Supersymmetric fermions on a graph of six sites and nine bonds

Spinless fermions may not occupy both ends of a bond, and the bonds are 1–2, 1–3, 1–4, 2–4, 2–5, 3–5, 3–6, 4–5, 5–6. Pᵢ projects on the states with all neighbours of i empty, and H = Σᵢ λᵢ²Pᵢ + Σ λᵢλⱼ(Pᵢc†ᵢcⱼPⱼ + h.c.), the second sum over bonds. Find the lowest eigenvalue E₀, and the particle numbers N at which it occurs, for
  (a) λ = (3, 3, 3, 1, 2, 3)
  (b) λ = (1, 2, 1, 2, 1, 1)
  (c) λ = (1, 1, 3, 1, 1, 1)
  (d) λ = (1, 1, 1, 1, 1, 3)

(a) Q = Σ λᵢcᵢPᵢ has Q² = 0 and QQ† + Q†Q = H. So H ≥ 0, and Q pairs every state of positive energy with one of the other parity. Counting configurations by N gives Witten's index 1 − 6 + 6 = 1, so E₀ = 0. With kets listing the occupied sites, created in ascending order, Q|i⟩ = λᵢ|∅⟩ and
  Q|15⟩ = −2|1⟩ + 3|5⟩; Q|16⟩ = −3|1⟩ + 3|6⟩; Q|23⟩ = −3|2⟩ + 3|3⟩; Q|26⟩ = −3|2⟩ + 3|6⟩; Q|34⟩ = −|3⟩ + 3|4⟩; Q|46⟩ = −3|4⟩ + |6⟩
On N = 1 to 2, Q has the ranks 1, 5, whatever the λ, as rescaling each ket by the product of its λᵢ shows. A sector has as many zero-energy states as configurations, minus the ranks of Q into it and out of it. At N = 2 the number of zero-energy states is 6 − 5 = 1, namely |23⟩ − |26⟩ + 3|34⟩ + 3|46⟩. On that state Q gives the coefficients −3 + 3 on |2⟩, 3 − 3 on |3⟩, 9 − 9 on |4⟩, −3 + 3 on |6⟩, and Q† finds no free site. All these sums vanish. So E₀ = 0, and it occurs only at N = 2.

(b) Now
  Q|15⟩ = −|1⟩ + |5⟩; Q|16⟩ = −|1⟩ + |6⟩; Q|23⟩ = −|2⟩ + 2|3⟩; Q|26⟩ = −|2⟩ + 2|6⟩; Q|34⟩ = −2|3⟩ + |4⟩; Q|46⟩ = −|4⟩ + 2|6⟩
On N = 1 to 2, Q has the ranks 1, 5. At N = 2 the number of zero-energy states is 6 − 5 = 1, namely |23⟩ − |26⟩ + |34⟩ + |46⟩. On that state Q gives the coefficients −1 + 1 on |2⟩, 2 − 2 on |3⟩, 1 − 1 on |4⟩, −2 + 2 on |6⟩, and Q† finds no free site. All these sums vanish. So E₀ = 0, and it occurs only at N = 2.

(c) Now
  Q|15⟩ = −|1⟩ + |5⟩; Q|16⟩ = −|1⟩ + |6⟩; Q|23⟩ = −3|2⟩ + |3⟩; Q|26⟩ = −|2⟩ + |6⟩; Q|34⟩ = −|3⟩ + 3|4⟩; Q|46⟩ = −|4⟩ + |6⟩
On N = 1 to 2, Q has the ranks 1, 5. At N = 2 the number of zero-energy states is 6 − 5 = 1, namely |23⟩ − 3|26⟩ + |34⟩ + 3|46⟩. On that state Q gives the coefficients −3 + 3 on |2⟩, 1 − 1 on |3⟩, 3 − 3 on |4⟩, −3 + 3 on |6⟩, and Q† finds no free site. All these sums vanish. So E₀ = 0, and it occurs only at N = 2.

(d) Now
  Q|15⟩ = −|1⟩ + |5⟩; Q|16⟩ = −3|1⟩ + |6⟩; Q|23⟩ = −|2⟩ + |3⟩; Q|26⟩ = −3|2⟩ + |6⟩; Q|34⟩ = −|3⟩ + |4⟩; Q|46⟩ = −3|4⟩ + |6⟩
On N = 1 to 2, Q has the ranks 1, 5. At N = 2 the number of zero-energy states is 6 − 5 = 1, namely 3|23⟩ − |26⟩ + 3|34⟩ + |46⟩. On that state Q gives the coefficients −3 + 3 on |2⟩, 3 − 3 on |3⟩, 3 − 3 on |4⟩, −1 + 1 on |6⟩, and Q† finds no free site. All these sums vanish. So E₀ = 0, and it occurs only at N = 2.